Raising a 2-RDM bound without knowing the answer: 7 electrons in 7 orbitals of BeO⁺ at 1.95 Å

BeO⁺, with its nuclei 1.95 Å apart along z. We keep 7 electrons in 7 localized ROHF/cc-pVDZ orbitals of the doublet, and freeze the other 4. Filled in the mean field: 1 = σ(Be–O), 2 = s(O), 3 = px(O). Half filled: 4 = py(O). Empty: 5 = sp(Be), 6 = py(Be), 7 = σ*(Be–O).

H = Σ h_pq E_pq + ½ Σ (pq|rs)(E_pq E_rs − δ_qr E_ps), where E_pq = a_p†a_q + b_p†b_q, and a and b annihilate up and down electrons. Our bounds are for this finite model, defined by these rounded integrals, with h_pq = h_qp, (pq|rs) = (qp|rs) = (rs|pq) and all others zero. Repulsion integrals under 6 were replaced by their mean field. All energies are in millihartree.
h11 = −4226, h22 = −5185, h33 = −4585, h44 = −4686, h55 = −1753, h66 = −1969, h77 = −3187, h12 = −416, h15 = 195, h17 = 1056, h25 = −248, h27 = −12, h46 = 339, h57 = 29
(11|11) = 632, (11|22) = 555, (11|33) = 578, (11|44) = 590, (11|55) = 258, (11|66) = 306, (11|77) = 501, (22|22) = 840, (22|33) = 733, (22|44) = 755, (22|55) = 192, (22|66) = 232, (22|77) = 462, (33|33) = 751, (33|44) = 697, (33|55) = 204, (33|66) = 245, (33|77) = 468, (44|44) = 795, (44|55) = 203, (44|66) = 249, (44|77) = 476, (55|55) = 426, (55|66) = 335, (55|77) = 267, (66|66) = 366, (66|77) = 313, (77|77) = 437
(12|12) = 53, (13|13) = 44, (14|14) = 43, (15|15) = 13, (16|16) = 20, (17|17) = 147, (23|23) = 134, (24|24) = 139, (25|25) = 7, (26|26) = 6, (27|27) = 49, (34|34) = 38, (37|37) = 21, (46|46) = 15, (47|47) = 21, (56|56) = 33, (57|57) = 8, (67|67) = 43
(11|12) = 71, (11|15) = −41, (11|17) = −136, (11|25) = 28, (11|27) = −47, (11|46) = −36, (11|57) = −29, (22|12) = −15, (22|15) = −31, (22|17) = −207, (22|25) = 59, (22|27) = 57, (22|46) = −80, (22|57) = −16, (33|12) = 43, (33|15) = −31, (33|17) = −191, (33|25) = 48, (33|46) = −66, (33|57) = −23, (44|12) = 44, (44|15) = −31, (44|17) = −201, (44|25) = 50, (44|46) = −80, (44|57) = −23, (55|15) = 20, (55|17) = 43, (55|25) = −14, (55|27) = −23, (55|46) = 12, (55|57) = 11, (66|12) = 7, (66|17) = 46, (66|25) = −6, (66|27) = −27, (66|46) = 14, (77|12) = 35, (77|15) = −25, (77|17) = −75, (77|25) = 20, (77|27) = −29, (77|46) = −22, (77|57) = −18
(12|17) = −29, (12|27) = −46, (12|57) = −7, (13|23) = 40, (13|37) = −20, (14|24) = 40, (14|26) = −7, (14|47) = −22, (14|67) = 16, (15|57) = 8, (16|47) = 7, (16|56) = 13, (16|67) = 27, (17|25) = −22, (17|46) = 38, (23|35) = 8, (23|37) = −12, (24|26) = −24, (24|45) = 9, (24|47) = −14, (24|67) = 11, (25|27) = 6, (25|46) = −8, (26|67) = −9, (56|67) = 20

We want a good lower bound on the energy E of the lowest doublet, and will compare with a trial state only at the end. The variational 2-RDM (two-electron reduced density matrix) lower bound, or bootstrap, is a semidefinite program. Its unknowns are the one- and two-body moments (expectation values), and it minimizes ⟨H⟩ under conditions that the true state meets. The moments that it finds, the minimizer, need not be those of any state. They can be taken real, and averaged over spin rotations and the changes of orbitals' signs that leave H unchanged. For an open shell, averaging over rotations makes the program smaller but the bound weaker. We start with the sum rules ⟨N⟩ = 7, ⟨E_pq N⟩ = 7⟨E_pq⟩ and ⟨S²⟩ = ¾, and with ⟨O†O⟩ ≥ 0 for every O that removes two electrons (the P condition), adds two (Q) or moves one (G). At each step we try further conditions, going on to larger ones, up to a limit, if none gains much. We shortlist them by their results, and from that list keep the cheapest that gains at least half as much as the best.

For orbital 1, say, α1 = a1†a1, β1 = b1†b1, α1′ = 1 − α1, n1 = E11, m1 = 2 − n1, q1 = n1 − 1, S1 is its spin, and z1, s1 and d1 project on zero, single and double occupation. Numbers are computed in floating point unless they are called proved. Proved bounds are rounded outwards. Unproved energies and gains can be off by 1 in their last digit, as we round them so that they add up. Working uses the printed numbers, an expectation value given without working uses the unrounded moments, and a 0 may be a small number rounded.

Step 1. P, Q and G give −19641.375. We show a few of the moments, rounded, in units of 10⁻⁴.
moment | meaning | minimizer
m3 | holes in px(O) | 7280
q4 | excess electrons in py(O) | 6568
m1 | holes in σ(Be–O) | 1474
m3q4 | holes in px(O) times excess electrons in py(O) | 6728
m1n7 | holes in σ(Be–O) times electrons in σ*(Be–O) | 2154
m1m3 | holes in σ(Be–O) times holes in px(O) | 1438
S4·S6 | spin correlation of py(O) and py(Be) | −308
S3·S6 | spin correlation of px(O) and py(Be) | −210
S3·S5 | spin correlation of px(O) and sp(Be) | −199
E71² | a pair from σ(Be–O) to σ*(Be–O) | −3497
E71E64 | electrons from σ(Be–O) to σ*(Be–O) and from py(O) to py(Be) | −2043
E64 | an electron from py(O) to py(Be) | 1480

Erdahl's T2 condition is ⟨O†O + OO†⟩ ≥ 0 for any sum O of products of a creator followed by two annihilators. The three-body terms cancel. The negative eigenvalues of the whole T2 matrix, over spin orbitals, add up to −5143 in those units, with most weight on products of the orbitals 3†17 (8%), 1†17 (8%), 1†13 (6%) and 7†37 (5%).

To find the numbered tests, we scan thousands of simple inequalities at the minimizer, and pick a few that it breaks, favouring short ones with a large estimated gain.

(1) X = m3 − q4, or 3 less the electrons in px(O) and py(O), takes integer values, so X² ≥ X.
⟨X⟩ = ⟨m3 − q4⟩ = 7280 − 6568 = 712
⟨X²⟩ = ⟨1 + m3 + 2 z3 − s4 − 2 m3q4⟩ = 10000 + 7280 + 2(24) − 3387 − 2(6728) = 485
⟨½X(X − 1)⟩ = ½(485) − ½(712) = −113.5, which is impossible.

(2) An orbital that is empty or doubly occupied acts as a spin ½ (Anderson's pseudospin), which adding a pair flips. W = ¼[(n1 − 1)(n3 − 1) + (E13² + E31²)] is a product of the pseudospins of σ(Be–O) and px(O). It is ¼ or −¾ if neither is singly occupied, and otherwise 0. So W ≤ ¼(1 − s3).
⟨¼(1 − s3) − W⟩ = ⟨¼ m1 + ½ z3 − ¼ m1m3 − ½ E31²⟩ = ¼(1474) + ½(24) − ¼(1438) − ½(162) = −60, which is impossible.

Braces limit O to some orbitals. Three sets in braces give the orbitals for each of O's three factors. Doublet or quartet limits O to that spin. We can ask that a few orbitals have a positive reduced density matrix, with only the electron numbers and spins that the other orbitals can complete. Its higher moments are new unknowns, shared with any other condition on those orbitals.
A condition's cost is its number of Lagrange multipliers: one for an equation or inequality, and r(r + 1)/2 for each spin block with r rows, which makes 3724 for P, Q and G. Its least eigenvalue is that of its matrix at the current minimizer, in the moments' units, with a row for each distinct product of operators. Its gain is the rise in the bound when we add it and solve again. A density matrix has a row for each allowed state. Higher moments are chosen to make the least eigenvalue as large as possible, even where kept conditions share them.
To search for good orbitals for a type of condition, we estimate the gains of many choices, solve with up to three of the most promising, and list the best. Other candidates may just take the orbitals of a numbered test. In all we solve with 13 conditions, and list 7.
condition | cost | least eigenvalue | gain
density matrix of {1,3} | 15 | −30 | 0.118
density matrix of {3,4} | 15 | −14 | 0.257
density matrix of {1,3,7} | 105 | −21 | 1.136
quartet T2 on {1,2,5,7} | 300 | −16 | 0.682
density matrices of all pairs | 315 | −30 | 0.311
density matrices of {1,2,5}, {1,2,7} and {1,3,7} | 315 | −21 | 2.118
T2 on {1,2,5,7}†{3}{1,2,7} | 378 | −232 | 0.829
We keep the density matrix of {1,3,7}, and the bound rises to −19640.239.

Step 2. From here on we mostly pick moments that have changed a lot, or that a test below depends on.
moment | meaning | last minimizer | minimizer
d7 | σ*(Be–O) doubly occupied | 465 | 436
m3 | holes in px(O) | 7280 | 5348
s4 | py(O) singly occupied | 3387 | 5291
m1n5 | holes in σ(Be–O) times electrons in sp(Be) | 514 | 588
E21 | an electron from σ(Be–O) to s(O) | 554 | 601

T1 is like T2, but for products of three annihilators. The negative eigenvalues of T1 add up to −929, led by 177 (13%), 157 (10%), 446 (8%) and 147 (6%). Those of T2 add up to −2691, led by 1†17 (11%), 7†17 (6%), 1†15 (5%) and 2†27 (3%).

(3) X = n5 + n7 − m1, the electrons in σ(Be–O), sp(Be) and σ*(Be–O) less 2, takes integer values, so X² ≥ X.
⟨X⟩ = ⟨n5 + n7 − m1⟩ = 759 + 1423 − 1546 = 636
⟨X²⟩ = ⟨m1 + n5 + n7 + 2 z1 + 2 d5 + 2 d7 − 2 m1n5 − 2 m1n7 + 2 n5n7⟩ = 1546 + 759 + 1423 + 2(482) + 2(21) + 2(436) − 2(588) − 2(2132) + 2(164) = 494
⟨½X(X − 1)⟩ = ½(494) − ½(636) = −71, which is impossible.

(4) This tests the amplitude for moving two electrons from px(O) to py(O) and py(Be) with the T1 operators u = a4b4a6, v = a1b1a6 and w = a3b3a4, writing (u,v) for ⟨u†v + vu†⟩.
(u,u) = ⟨α4β4α6 + α4′β4′α6′⟩ = ⟨1 − α4 − β4 − α6 + α4β4 + α4α6 + β4α6⟩ = 10000 − 7337 − 7337 − 170 + 4692 + 3 + 137 = −12, which is already impossible
(v,v) = ⟨α1β1α6 + α1′β1′α6′⟩ = ⟨α6 + α1′β1′ − α1′α6 − β1′α6⟩ = 170 + 482 − 35 − 53 = 564
(w,w) = ⟨α3β3α4 + α3′β3′α4′⟩ = ⟨α4 + α3′β3′ − α3′α4 − β3′α4⟩ = 7337 + 28 − 2517 − 2584 = 2264
(u,v) = ⟨a4†b4†b1a1⟩ = 64
(u,w) = ⟨−a6†b4†b3a3⟩ = 133
(v,w) = 0
For O = 16u − 2v − w, (O,O) = 256(−12) + 4(564) + 2264 − 64(64) − 32(133) + 4(0) = −6904, which is impossible.

We solve with 12 conditions, and list 7.
condition | cost | least eigenvalue | gain
(3) for every choice of orbitals | 35 | – | 0.108
density matrix of {1,2,7} | 105 | −1.7 | 0.912
T1 on {1,2,5,7} | 220 | −85 | 0.662
T1 on {1,3,4,6} | 220 | −31 | 0.065
density matrices of {1,2,5}, {1,2,7} and {1,5,7} | 315 | −2.7 | 1.513
density matrices of {1,2,5}, {1,2,7} and {1,3,7} | 315 | −1.7 | 0.982
T2 on {1,2,7}†{1,2}{1,2,5,7} | 786 | −15 | 0.583
We keep the density matrix of {1,2,7}, and the bound rises to −19639.327.

Step 3.
moment | meaning | last minimizer | minimizer
s4 | py(O) singly occupied | 5291 | 5329
q4n6 | excess electrons in py(O) times electrons in py(Be) | −61 | −69
S1·S3 | spin correlation of σ(Be–O) and px(O) | 4 | 38
S4·S7 | spin correlation of py(O) and σ*(Be–O) | −11 | −27
E74² | a pair from py(O) to σ*(Be–O) | −530 | −650

The negative eigenvalues of T1 add up to −753, led by 446 (12%), 177 (10%), 146 (8%) and 157 (7%). Those of T2 add up to −1971, led by 1†17 (8%), 7†17 (8%), 1†27 (3%) and 4†17 (3%).

(5) X = q4 + n6, the electrons in py(O) and py(Be) less 1, takes integer values, so X² ≥ X.
⟨X⟩ = ⟨q4 + n6⟩ = 4640 + 345 = 4985
⟨X²⟩ = ⟨1 + n6 − s4 + 2 d6 + 2 q4n6⟩ = 10000 + 345 − 5329 + 2(10) + 2(−69) = 4898
⟨½X(X − 1)⟩ = ½(4898) − ½(4985) = −43.5, which is impossible.

T2′ extends T2 by letting each of its two squares add its own single annihilators, on any of the same orbitals, to O.
We solve with 22 conditions, and list 11.
condition | cost | least eigenvalue | gain
density matrix of {4,6} | 15 | −5.5 | 0.028
(5) for every choice of orbitals | 21 | – | 0.028
density matrix of {1,5,7} | 105 | −1.5 | 0.539
quartet T2 on {1,2,5,7} | 300 | −7.6 | 0.154
density matrices of {1,2,5}, {1,2,7} and {1,5,7} | 315 | −1.6 | 0.601
density matrices of {1,2,3}, {1,2,4}, {1,2,5} and {1,5,7} | 420 | −1.5 | 0.635
T2′ on {1,5,7} | 606 | −1.8 | 0.007
T2 on {1,5,7}†{1,2,5}{1,2,7} | 1074 | −6.6 | 0.076
quartet T2 on {1,2,3,5,7} | 1275 | −15 | 0.225
T2′ on {1,2,5,7}†{1,2,7}{1,2,5,7} | 2646 | −15 | 0.290
T1 on {1,2,4,5,6,7} | 2695 | −65 | 1.285
We keep T1 on {1,2,4,5,6,7}, and the bound rises to −19638.042.

Step 4.
moment | meaning | last minimizer | minimizer
m3 | holes in px(O) | 5274 | 6390
q4 | excess electrons in py(O) | 4640 | 5866
s4 | py(O) singly occupied | 5329 | 4111
E64 | an electron from py(O) to py(Be) | 1110 | 1313
E71E64 | electrons from σ(Be–O) to σ*(Be–O) and from py(O) to py(Be) | −1712 | −1796

The negative eigenvalues of T1 add up to −207, led by 177 (14%), 346 (13%), 136 (12%) and 137 (9%). Those of T2 add up to −968, led by 7†17 (16%), 1†17 (12%), 7†16 (5%) and 5†17 (4%).

Three-positivity is ⟨O†O⟩ ≥ 0 for every O with terms of degree one and three, with the three-body moments as new unknowns.
We solve with 17 conditions, and list 11.
condition | cost | least eigenvalue | gain
density matrices of all pairs | 315 | −0.91 | 0.002
density matrices of {1,2,3}, {1,2,4}, {1,2,5} and {1,5,7} | 420 | −0.19 | 0.123
density matrices of {1,2,3}, {1,2,4}, {1,2,5} and {1,2,6} | 420 | −0.09 | 0.012
T1 on {1,2,3,5,7} | 875 | −14 | 0.057
density matrix of {3,4,6,7} | 943 | −0.53 | 0.445
three-positivity on {1,2,5} | 1094 | −0.33 | 0.003
three-positivity on {1,2,5,7} | 5732 | −6.0 | 0.342
all of T1 | 6958 | −27 | 0.397
quartet T2 on {1,2,3,4,6,7}†{1,3,4,5,6,7}{2,3,4,5,6,7} | 8001 | −39 | 0.524
T2 on {1,2,5,6,7}†{1,2,5,7}{1,2,5,6,7} | 8535 | −2.4 | 0.034
three-positivity on {1,3,4,5,7} | 21330 | −58 | 1.349
We keep three-positivity on {1,3,4,5,7}, and the bound rises to −19636.693.

Step 5.
moment | meaning | last minimizer | minimizer
m3 | holes in px(O) | 6390 | 7520
s4 | py(O) singly occupied | 4111 | 2978
S3·S6 | spin correlation of px(O) and py(Be) | −85 | −191
S4·S6 | spin correlation of py(O) and py(Be) | −253 | −320
E71E64 | electrons from σ(Be–O) to σ*(Be–O) and from py(O) to py(Be) | −1796 | −2034

The negative eigenvalues of T2 add up to −305, led by 6†46 (13%), 6†16 (7%), 6†77 (6%) and 6†67 (5%).

(6) The spin of py(Be) can't pair fully with px(O) and py(O) at once. They have spin j ≤ 1, and its product with a spin ½ is at least −(j + 1)/2. So S6·(S3 + S4) ≥ −s6.
⟨s6 + S3·S6 + S4·S6⟩ = 452 + (−191) + (−320) = −59, which is impossible.

We solve with 8 conditions, and list 7.
condition | cost | least eigenvalue | gain
(6) alone | 1 | – | 0.010
(6) for every choice of orbitals | 105 | – | 0.010
density matrices of all pairs | 315 | 0.26 | 0.002
density matrix of {3,4,6,7} | 943 | −0.74 | 0.513
density matrices of {1,2,5,7} and {3,4,6,7} | 1886 | −0.74 | 0.799
quartet T2 on {1,2,3,4,6,7}†{1,3,4,5,6,7}{2,3,4,5,6,7} | 8001 | −8.6 | 0.154
three-positivity on {1,2,5,6,7} | 21330 | −5.4 | 0.529
We keep the density matrix of {3,4,6,7}, and the bound rises to −19636.180.

Step 6.
moment | meaning | last minimizer | minimizer
m3 | holes in px(O) | 7520 | 6592
q4 | excess electrons in py(O) | 6979 | 6150
s4 | py(O) singly occupied | 2978 | 3819
E21 | an electron from σ(Be–O) to s(O) | 580 | 585
E71² | a pair from σ(Be–O) to σ*(Be–O) | −3306 | −3341

The negative eigenvalues of T1 add up to −14, led by 277 (28%), 177 (15%), 116 (9%) and 267 (6%). Those of T2 add up to −205, led by 2†27 (7%), 6†77 (6%), 7†17 (5%) and 6†16 (4%).

condition | cost | least eigenvalue | gain
density matrices of all pairs | 315 | 0.22 | 0.000
density matrices of {1,2,5,7} and {3,4,6,7} | 1886 | −0.10 | 0.286
density matrices of {1,2,3,4} and {1,2,5,7} | 1886 | −0.10 | 0.288
all of T1 | 6958 | −3.6 | 0.072
quartet T2 | 10878 | −4.4 | 0.137
We keep the density matrices of {1,2,3,4} and {1,2,5,7}, and the bound rises to −19635.892.

We stop here, as the conditions' gains have become small next to their total so far.

How much is still missing? The bound has risen by 5.483, while the sum of T2's negative eigenvalues, in units of 10⁻⁴, has gone from −5143 to −142. But that sum can't see what T2 itself misses, so a small one doesn't mean a small gap. To know, we need an upper bound.
A configuration lists the number of electrons in each orbital. The upper bound comes from a trial state, here the lowest doublet eigenvector, at −19633.780. Its main configurations, with their weights rounded down, are 2212000 85.6%, 0212002 3.1%, 2211010 2.7%, 1212100 2.0%, 1212001 1.6%, 1211011 1.4%. So the gap was 7.595 and is now 2.112, with 72% of it closed.

These six additions cost 27064. Leaving out each addition in turn would lose 0.001, 0.000, 0.329, 1.211, 0.535 and 0.288. So the density matrix of {1,2,7} could now be dropped. For comparison, P, Q and G would leave 4.253 with all of T1 at a cost of 6958, or 1.002 with all of T2′ at a cost of 74781.

For the member of the multiplet with Sz = S, which S₊ annihilates, instead of the average over rotations, P, Q and G alone would cost 10675 and leave an energy gap of 2.440.

For the conditions that we kept, the Lagrange multipliers write H as a constant plus terms with nonnegative expectation values (a sum-of-squares certificate, too long to print). Rounding them and the trial state, checking in exact arithmetic and rounding the result outwards proves −19635.893 ≤ E ≤ −19633.779.
Evaluating the certificate in the trial state shows where the remaining gap is, rounded so as to add up: 0.151 in P, 0.157 in Q, 1.032 in G, 0.004 in the density matrix of {1,3,7}, 0.311 in T1 on {1,2,4,5,6,7}, 0.266 in three-positivity on {1,3,4,5,7}, 0.072 in the density matrix of {3,4,6,7} and 0.119 in the density matrices of {1,2,3,4} and {1,2,5,7}. The other condition has under 0.001.